From DQ towards DQG, one inequality at a time: NaPH, (5e, 7o)

The model geometry is Cs, with these bond lengths in Å: Na–P 2.66; P–H 1.44. Angle: H–P–Na 90°. H is the Coulomb Hamiltonian of 5 electrons in the 7 natural orbitals of a ²A″ CASSCF/cc-pVDZ solution, with 11 inner orbitals (9 a′, 2 a″) kept full. This finite model is defined by its integrals in double precision, and its lower bounds say nothing about the continuum.

Orbitals (Cs labels; main atomic weights; outer means beyond the valence shells):
1 (a′): σ(Na–P); P 3p 57%, P 3s 21%
2 (a′): on P; P 3p 60%, P 3s 33%
3 (a″): P 3pπ
4 (a′): σ*(Na–P, P–H); P 3p 28%, H 1s 19%, non-valence 34%
5 (a′): outer
6 (a″), 7 (a′): outer P d

The determinant Φ with occupations |2210000⟩ and unpaired spins up lies at −503.1482 hartree. E is H's lowest doublet eigenvalue, in millihartree (mEh) from there, and −E will be called the correlation energy. Starting from the DQ lower bound, how much does each short violated inequality of type G buy?

Energy bounds are rounded outwards (lower ones down, upper ones up). The gaps and percentages that follow come from the printed numbers.

⟨H⟩ is linear in the one- and two-electron density matrices (the moments), so its minimum under conditions that every state obeys is a lower bound, here certified in interval arithmetic. The minimizing moments are called the optimum. With annihilators a, occupations n = a†a and their total N, ⟨B†B⟩ ≥ 0 for any linear combination B of monomials aa (D), a†a† (Q) or a†a (G). With S_z = S = 1/2, the sum rules are ⟨X(N↑ − 3)⟩ = ⟨X(N↓ − 2)⟩ = ⟨XS₊⟩ = 0 for X = 1 or a†a.

Full CI (240 ²A″ functions) gives a state Ψ with the leading weights |2210000⟩ 0.958, |2012000⟩ 0.0042, |1111100⟩ 0.0039, |2010200⟩ 0.0039, |0212000⟩ 0.0037, |1111001⟩ 0.0027 and occupations 1.972, 1.955, 0.998, 0.027, 0.018, 0.016, 0.013. Ψ proves E ≤ −50.59 and is numerically exact, so a lower bound's gap to that is its own slack. DQ gives E ≥ −197.0, a gap of 289% of the correlation energy, and DQG gives E ≥ −58.54 (16%, in 0.5 s). Each step below finds a few monomials that expose a violation in the last optimum, imposes the condition on all their combinations (a small block of its matrix), and minimizes again. Progress is given as a share of the way from DQ to DQG. Moments are uncertified, and those of the DQ optimum include the occupations 1.753, 1.706, 1.184, 0.110, 0.089, 0.082, 0.077.

Step 1. The optimum violates G on orbitals 1 [σ(Na–P)] and 2 [on P]. Take B₁ = a†₁↑a₂↓ and B₂ = a†₂↑a₁↓.
rounded mean of | Ψ | DQ
B₁†B₁ = (1−n₁↑)n₂↓ = n₂↓ − n₁↑n₂↓ | 0.010 | −0.003
B₂†B₂ = n₁↓(1−n₂↑) = n₁↓ − n₁↓n₂↑ | 0.018 | −0.005
B₁†B₂ = a†₂↓a₁↑a†₂↑a₁↓ = −a†₂↑a†₂↓a₁↓a₁↑ | −0.004 | −0.025
The last column's −0.005 for B₂ is already impossible, and the cross term makes it worse. For B = B₁ + B₂, ⟨B†B⟩ = −0.003 − 0.005 − 2×0.025 = −0.058, against 0.020 in Ψ. Then E ≥ −195.8, up by 1.2, and 0.9% of the way.

Step 2. The optimum violates G on orbital 2 [on P]. For B = a†₂↑a₂↓, B†B = (1−n₂↑)n₂↓ = n₂↓ − n₂↑n₂↓ has the mean 0.006 in Ψ, but −0.025 in that optimum. Then E ≥ −194.3, up by 1.5, and 2.0% of the way.

Step 3. The optimum violates G on orbitals 1 [σ(Na–P)], 2 [on P], 3 [P 3pπ] and 6 [outer P d]. Take B₁ = n₁↑, B₂ = n₂↑ and B₃ = a†₃↓a₆↓.
rounded mean of | Ψ | after step 2
B₁†B₁ = n₁↑ | 0.988 | 0.935
B₂†B₂ = n₂↑ | 0.979 | 0.921
B₃†B₃ = (1−n₃↓)n₆↓ = n₆↓ − n₃↓n₆↓ | 0.004 | 0.008
B₁†B₂ = n₁↑n₂↑ | 0.968 | 0.932
B₁†B₃ = n₁↑a†₃↓a₆↓ | −0.003 | −0.033
B₂†B₃ = n₂↑a†₃↓a₆↓ | 0.000 | 0.031
For B = B₁ − B₂ + B₃, the last column gives ⟨B†B⟩ = 0.935 + 0.921 + 0.008 − 2×0.932 − 2×0.033 − 2×0.031 = −0.128, against 0.029 in Ψ. Then E ≥ −192.3, up by 2.0, and 3.4% of the way.

Step 4. The optimum violates G on orbitals 1 [σ(Na–P)], 2 [on P], 3 [P 3pπ], 4 [σ*(Na–P, P–H)], 5 [outer] and 6 [outer P d]. Take B₁ = a†₅↑a₂↑, B₂ = a†₃↑a₆↑ and B₃ = a†₁↑a₄↑.
rounded mean of | Ψ | after step 3
B₁†B₁ = n₂↑(1−n₅↑) = n₂↑ − n₂↑n₅↑ | 0.976 | 0.919
B₂†B₂ = (1−n₃↑)n₆↑ = n₆↑ − n₃↑n₆↑ | 0.005 | 0.059
B₃†B₃ = (1−n₁↑)n₄↑ = n₄↑ − n₁↑n₄↑ | 0.007 | 0.033
B₁†B₂ = a†₂↑a₅↑a†₃↑a₆↑ = a†₂↑a†₃↑a₆↑a₅↑ | 0.033 | 0.231
B₁†B₃ = a†₂↑a₅↑a†₁↑a₄↑ = a†₁↑a†₂↑a₅↑a₄↑ | 0.027 | 0.172
B₂†B₃ = a†₆↑a₃↑a†₁↑a₄↑ = −a†₁↑a†₆↑a₄↑a₃↑ | 0.002 | 0.000
For B = B₁ − 2B₂ − 2B₃, the last column gives ⟨B†B⟩ = 0.919 + 4×0.059 + 4×0.033 − 4×0.231 − 4×0.172 + 8×0.000 = −0.325, against 0.800 in Ψ. Then E ≥ −190.6, up by 1.7, and 4.6% of the way.

Step 5. The optimum violates G on orbitals 4 [σ*(Na–P, P–H)] and 7 [outer P d]. Take B₁ = a†₇↑a₄↓ and B₂ = a†₄↑a₇↓.
rounded mean of | Ψ | after step 4
B₁†B₁ = n₄↓(1−n₇↑) = n₄↓ − n₄↓n₇↑ | 0.013 | 0.019
B₂†B₂ = (1−n₄↑)n₇↓ = n₇↓ − n₄↑n₇↓ | 0.004 | 0.007
B₁†B₂ = a†₄↓a₇↑a†₄↑a₇↓ = −a†₄↑a†₄↓a₇↓a₇↑ | −0.004 | −0.034
In the last column the cross term's size exceeds the Cauchy–Schwarz limit √(0.019×0.007) = 0.012. For B = B₁ + B₂, ⟨B†B⟩ = 0.019 + 0.007 − 2×0.034 = −0.042, against 0.009 in Ψ. Then E ≥ −188.6, up by 2.0, and 6.1% of the way.

Step 6. The optimum violates G on orbitals 1 [σ(Na–P)], 3 [P 3pπ] and 7 [outer P d]. Take B₁ = a†₃↓a₇↓ and B₂ = a†₁↑a₃↑.
rounded mean of | Ψ | after step 5
B₁†B₁ = (1−n₃↓)n₇↓ = n₇↓ − n₃↓n₇↓ | 0.005 | 0.021
B₂†B₂ = (1−n₁↑)n₃↑ = n₃↑ − n₁↑n₃↑ | 0.012 | 0.008
B₁†B₂ = a†₇↓a₃↓a†₁↑a₃↑ = a†₁↑a†₇↓a₃↓a₃↑ | 0.001 | −0.029
In the last column the cross term's size exceeds the Cauchy–Schwarz limit √(0.021×0.008) = 0.013. For B = B₁ + B₂, ⟨B†B⟩ = 0.021 + 0.008 − 2×0.029 = −0.029, against 0.019 in Ψ. Then E ≥ −188.4, up by 0.2, and 6.2% of the way.

Step 7. The optimum violates G on orbitals 4 [σ*(Na–P, P–H)] and 5 [outer]. Take B₁ = a†₅↑a₄↓ and B₂ = a†₄↑a₅↓.
rounded mean of | Ψ | after step 6
B₁†B₁ = n₄↓(1−n₅↑) = n₄↓ − n₄↓n₅↑ | 0.013 | 0.011
B₂†B₂ = (1−n₄↑)n₅↓ = n₅↓ − n₄↑n₅↓ | 0.006 | 0.005
B₁†B₂ = a†₄↓a₅↑a†₄↑a₅↓ = −a†₄↑a†₄↓a₅↓a₅↑ | −0.005 | −0.023
In the last column the cross term's size exceeds the Cauchy–Schwarz limit √(0.011×0.005) = 0.007. For B = B₁ + B₂, ⟨B†B⟩ = 0.011 + 0.005 − 2×0.023 = −0.030, against 0.009 in Ψ. Then E ≥ −187.9, up by 0.5, and 6.6% of the way.

Step 8. The optimum violates G on orbitals 2 [on P], 3 [P 3pπ] and 5 [outer]. Take B₁ = a†₃↓a₅↓ and B₂ = a†₂↑a₃↑.
rounded mean of | Ψ | after step 7
B₁†B₁ = (1−n₃↓)n₅↓ = n₅↓ − n₃↓n₅↓ | 0.008 | 0.025
B₂†B₂ = (1−n₂↑)n₃↑ = n₃↑ − n₂↑n₃↑ | 0.019 | 0.010
B₁†B₂ = a†₅↓a₃↓a†₂↑a₃↑ = a†₂↑a†₅↓a₃↓a₃↑ | −0.001 | 0.032
In the last column the cross term's size exceeds the Cauchy–Schwarz limit √(0.025×0.010) = 0.016. For B = B₁ − B₂, ⟨B†B⟩ = 0.025 + 0.010 − 2×0.032 = −0.029, against 0.029 in Ψ. Then E ≥ −187.7, up by 0.2, and 6.7% of the way.

Step 9. The optimum violates G on orbitals 1 [σ(Na–P)], 2 [on P], 3 [P 3pπ], 4 [σ*(Na–P, P–H)] and 6, 7 [outer P d]. Take B₁ = a†₆↑a₃↑, B₂ = a†₄↑a₂↑ and B₃ = a†₁↑a₇↑.
rounded mean of | Ψ | after step 8
B₁†B₁ = n₃↑(1−n₆↑) = n₃↑ − n₃↑n₆↑ | 0.983 | 0.921
B₂†B₂ = n₂↑(1−n₄↑) = n₂↑ − n₂↑n₄↑ | 0.973 | 0.906
B₃†B₃ = (1−n₁↑)n₇↑ = n₇↑ − n₁↑n₇↑ | 0.004 | 0.045
B₁†B₂ = a†₃↑a₆↑a†₄↑a₂↑ = −a†₃↑a†₄↑a₆↑a₂↑ | −0.003 | 0.002
B₁†B₃ = a†₃↑a₆↑a†₁↑a₇↑ = −a†₁↑a†₃↑a₇↑a₆↑ | 0.024 | 0.177
B₂†B₃ = a†₂↑a₄↑a†₁↑a₇↑ = −a†₁↑a†₂↑a₇↑a₄↑ | −0.028 | −0.184
For B = B₁ − B₂ − 4B₃, the last column gives ⟨B†B⟩ = 0.921 + 0.906 + 16×0.045 − 2×0.002 − 8×0.177 − 8×0.184 = −0.345, against 1.610 in Ψ. Then E ≥ −186.1, up by 1.6, and 7.9% of the way.

Step 10. The optimum violates G on orbitals 4 [σ*(Na–P, P–H)], 5 [outer] and 6, 7 [outer P d]. Take B₁ = a†₆↑a₄↑, B₂ = a†₆↑a₅↑ and B₃ = a†₆↑a₇↑.
rounded mean of | Ψ | after step 9
B₁†B₁ = n₄↑(1−n₆↑) = n₄↑ − n₄↑n₆↑ | 0.013 | 0.044
B₂†B₂ = n₅↑(1−n₆↑) = n₅↑ − n₅↑n₆↑ | 0.009 | 0.013
B₃†B₃ = (1−n₆↑)n₇↑ = n₇↑ − n₆↑n₇↑ | 0.007 | 0.010
B₁†B₂ = (1 − n₆↑)a†₄↑a₅↑ | −0.001 | −0.022
B₁†B₃ = (1 − n₆↑)a†₄↑a₇↑ | 0.001 | 0.027
B₂†B₃ = (1 − n₆↑)a†₅↑a₇↑ | −0.001 | 0.019
For B = B₁ + B₂ − B₃, the last column gives ⟨B†B⟩ = 0.044 + 0.013 + 0.010 − 2×0.022 − 2×0.027 − 2×0.019 = −0.069, against 0.027 in Ψ. Then E ≥ −185.0, up by 1.1, and 8.7% of the way.

Some later steps, taken in the same way:
step | type | the block's lowest eigenvalue | E ≥ | of the way | gap over −E
15 | G | −0.014 | −181.9 | 11% | 260%
20 | G | −0.018 | −178.6 | 13% | 253%
30 | G | −0.013 | −174.6 | 16% | 245%
40 | G | −0.0057 | −172.2 | 18% | 240%

At step 10, withdrawing the block of step 1, 2, 3, 4, 5, 6, 7, 8, 9 or 10 would cost 0.3, 0.3, 2.0, 1.9, 2.2, 0.1, 0.7, 0.1, 1.1 or 1.1 mEh. After step 40, the whole matrix still has an eigenvalue of −0.30 in G.